Local energies of a spin-½ Heisenberg strip with three sites and one square per cell

Each cell n ∈ ℤ has spins aₙ, bₙ and cₙ of length ½ (ħ = 1), and

H = Σₙ [aₙ·bₙ + cₙ·aₙ₊₁ + aₙ·aₙ₊₁ + 0.25 bₙ·cₙ].

Bound the ground-state energy per cell, e, by Barta's inequality with Jastrow functions.

Bounds are rounded outwards (lower ones down, upper ones and ⟨H⟩ up), but a fraction's decimal after ≈ is rounded to the nearest. Gaps come from the printed bounds.

Turning a₁, c₁, b₂, a₃, c₃, b₄, … by π about z leaves no positive off-diagonal element. The ground state is then nonnegative, so for any ψ > 0, e is an average of the local energy Hψ/ψ per cell over configurations, and at least its minimum. A pattern lists the sites in the order a₁, b₁, c₁, a₂, … and repeats.

For ψ = 1 the local energy is 0.8125 on ↑↑↑, −0.4375 on ↑↑↓, −1.1875 on ↑↓↓, 0.1875 on ↑↑↑↑↑↓, −1.8125 on ↑↑↑↓↑↓, −1.4375 on ↑↑↓↓↑↓ and −2.4375 on ↑↓↑↓↑↓, and a search of all patterns finds nothing lower than −2.4375.

For ψ = Πₙ u^(2 (aᶻₙbᶻₙ + cᶻₙaᶻₙ₊₁)) v^(2 bᶻₙcᶻₙ), lowering aᶻₙ and raising bᶻₙ multiplies ψ by u^(−2cᶻₙ₋₁) v^(2cᶻₙ); lowering cᶻₙ and raising aᶻₙ₊₁, by u^(2bᶻₙ₊₁) v^(−2bᶻₙ); lowering aᶻₙ and raising aᶻₙ₊₁, by u^(−2cᶻₙ₋₁ − 2bᶻₙ + 2cᶻₙ + 2bᶻₙ₊₁); lowering bᶻₙ and raising cᶻₙ, by u^(−2aᶻₙ + 2aᶻₙ₊₁) (with the values before the move).

pattern | local energy | at u = 3/4, v = 3/4
↑↑↑ | 0.8125 | 0.8125
↑↑↓ | 0.0625 − 0.5u⁻¹v | −0.4375
↑↓↓ | −0.1875 − uv⁻¹ | −1.1875
↑↑↑↑↑↓ | 0.4375 − 0.25u⁻¹v | 0.1875
↑↑↑↓↓↓ | −0.6875 − 0.5u⁻¹v⁻¹ | −1.5764
↑↑↓↓↓↑ | 0.1875 − 0.5u⁻⁴ − 0.125u⁻² | −1.6150
↑↓↑↓↑↓ | −0.8125 − uv − 0.125u² − 0.5u⁴ | −1.6035

Each piece of the local energy depends on at most six consecutive spins, so a configuration is a path through overlapping words, and the lowest is a cycle. The table shows a few, including the lowest from a search of them all, the pattern ↑↑↓↓↓↑, so e ≥ −2093/1296 ≈ −1.6150.

For ψ = Πₙ u^(2 (aᶻₙbᶻₙ + cᶻₙaᶻₙ₊₁)) v^(2 (aᶻₙcᶻₙ + bᶻₙaᶻₙ₊₁)) w^(2 bᶻₙcᶻₙ) t^(2 cᶻₙbᶻₙ₊₁), lowering aᶻₙ and raising bᶻₙ multiplies ψ by u^(−2cᶻₙ₋₁) v^(−2bᶻₙ₋₁ − 2cᶻₙ + 2aᶻₙ₊₁) w^(2cᶻₙ) t^(2cᶻₙ₋₁); lowering cᶻₙ and raising aᶻₙ₊₁, by u^(2bᶻₙ₊₁) v^(−2aᶻₙ + 2bᶻₙ + 2cᶻₙ₊₁) w^(−2bᶻₙ) t^(−2bᶻₙ₊₁); lowering aᶻₙ and raising aᶻₙ₊₁, by u^(−2cᶻₙ₋₁ − 2bᶻₙ + 2cᶻₙ + 2bᶻₙ₊₁) v^(−2bᶻₙ₋₁ + 2bᶻₙ − 2cᶻₙ + 2cᶻₙ₊₁); lowering bᶻₙ and raising cᶻₙ, by u^(−2aᶻₙ + 2aᶻₙ₊₁) v^(2aᶻₙ − 2aᶻₙ₊₁) t^(−2cᶻₙ₋₁ + 2bᶻₙ₊₁).

pattern | local energy | at u = 9/11, v = 14/13, w = 9/11, t = 10/9
↑↑↑ | 0.8125 | 0.8125
↑↑↓ | 0.1875 − 0.5u⁻¹vwt − 0.125t² | −0.5651
↑↓↓ | −0.1875 − uv³w⁻¹t⁻¹ | −1.3116
↑↑↑↑↑↓ | 0.4375 − 0.25u⁻¹v⁻¹wt | 0.1796
↑↑↓↓↑↓ | −0.8125 − 0.0625(u⁻²v²t² + u²v⁻²t²) − 0.5u⁻¹v⁻¹wt | −1.5066
↑↑↓↓↓↑ | 0.1875 − 0.5u⁻⁴v⁴ − 0.125u⁻²v²t⁻² | −1.4887
↑↓↑↓↑↓ | −0.8125 − uv⁻³wt⁻¹ − 0.125u²v⁻²t⁻² − 0.5u⁴v⁻⁴ | −1.519904

With words of eight spins, the search finds no cycle below the pattern ↑↓↑↓↑↓, so e ≥ −1.5200.

A matrix-product state of bond dimension 32 gives e ≤ −1.212. Each row below optimizes one factor for every product of z components of its type and of even degree. Distances count places in the order above. The factors printed above were simplified, so a row of the same type can do better. A gap is the distance to −1.212 as a fraction of |e| ≈ 1.212.

products | factors | e ≥ | gap | some lowest patterns | ⟨H⟩ in ψ | time
pairs, distance ≤ 1 | 3 | −1.595 | 32% | ↑↑↑↓↓↓, ↑↑↓↓↓↑, ↑↓↑↓↑↓ | −1.036 | 0.01 s
pairs, distance ≤ 2 | 6 | −1.516 | 25% | ↑↑↓↓↓↑, ↑↓↑↓↑↓, ↑↑↓↓↑↑↓↓↓ | −0.995 | 0.02 s
pairs, distance ≤ 3 | 9 | −1.311 | 8.2% | ↓↑↑, ↑↓↑↓↑↓, ↑↑↑↑↓↓↓↓↓ | −1.125 | 0.06 s
pairs, distance ≤ 4 | 12 | −1.303 | 7.5% | ↑↓↑↓↑↓, ↑↑↑↑↓↓↓↓↓, ↑↑↑↓↓↓↓↑↑ | −1.126 | 0.2 s
pairs, distance ≤ 5 | 15 | −1.297 | 7.0% | ↑↓↑↓↑↓, ↑↑↑↑↑↓↓↓↓↓↓↑, ↑↑↓↓↑↑↓↑↓↑↓↓ | −1.129 | 1 s
degree ≤ 4, distance ≤ 3 | 12 | −1.291 | 6.5% | ↓↑↑, ↑↓↑↓↑↓, ↑↑↓↓↓↑↓↓↑↑↓↑ | −1.127 | 0.1 s
degree ≤ 4, distance ≤ 4 | 24 | −1.282 | 5.8% | ↑↑↓↓↑↓, ↑↑↓↓↓↑, ↑↓↑↓↑↓ | −1.131 | 0.6 s

So local energies and that state give −1.282 ≤ e ≤ −1.212. The lower bound comes from the optimized factors of the row “degree ≤ 4, distance ≤ 4”, by a separate certificate that is not printed. For comparison, locally translation-invariant density matrices on eleven spins give e ≥ −1.232 (1 s), a gap of 0.020, which is 3.5 times narrower than the 0.070 of local energies. Altogether, with those density matrices, −1.232 ≤ e ≤ −1.212.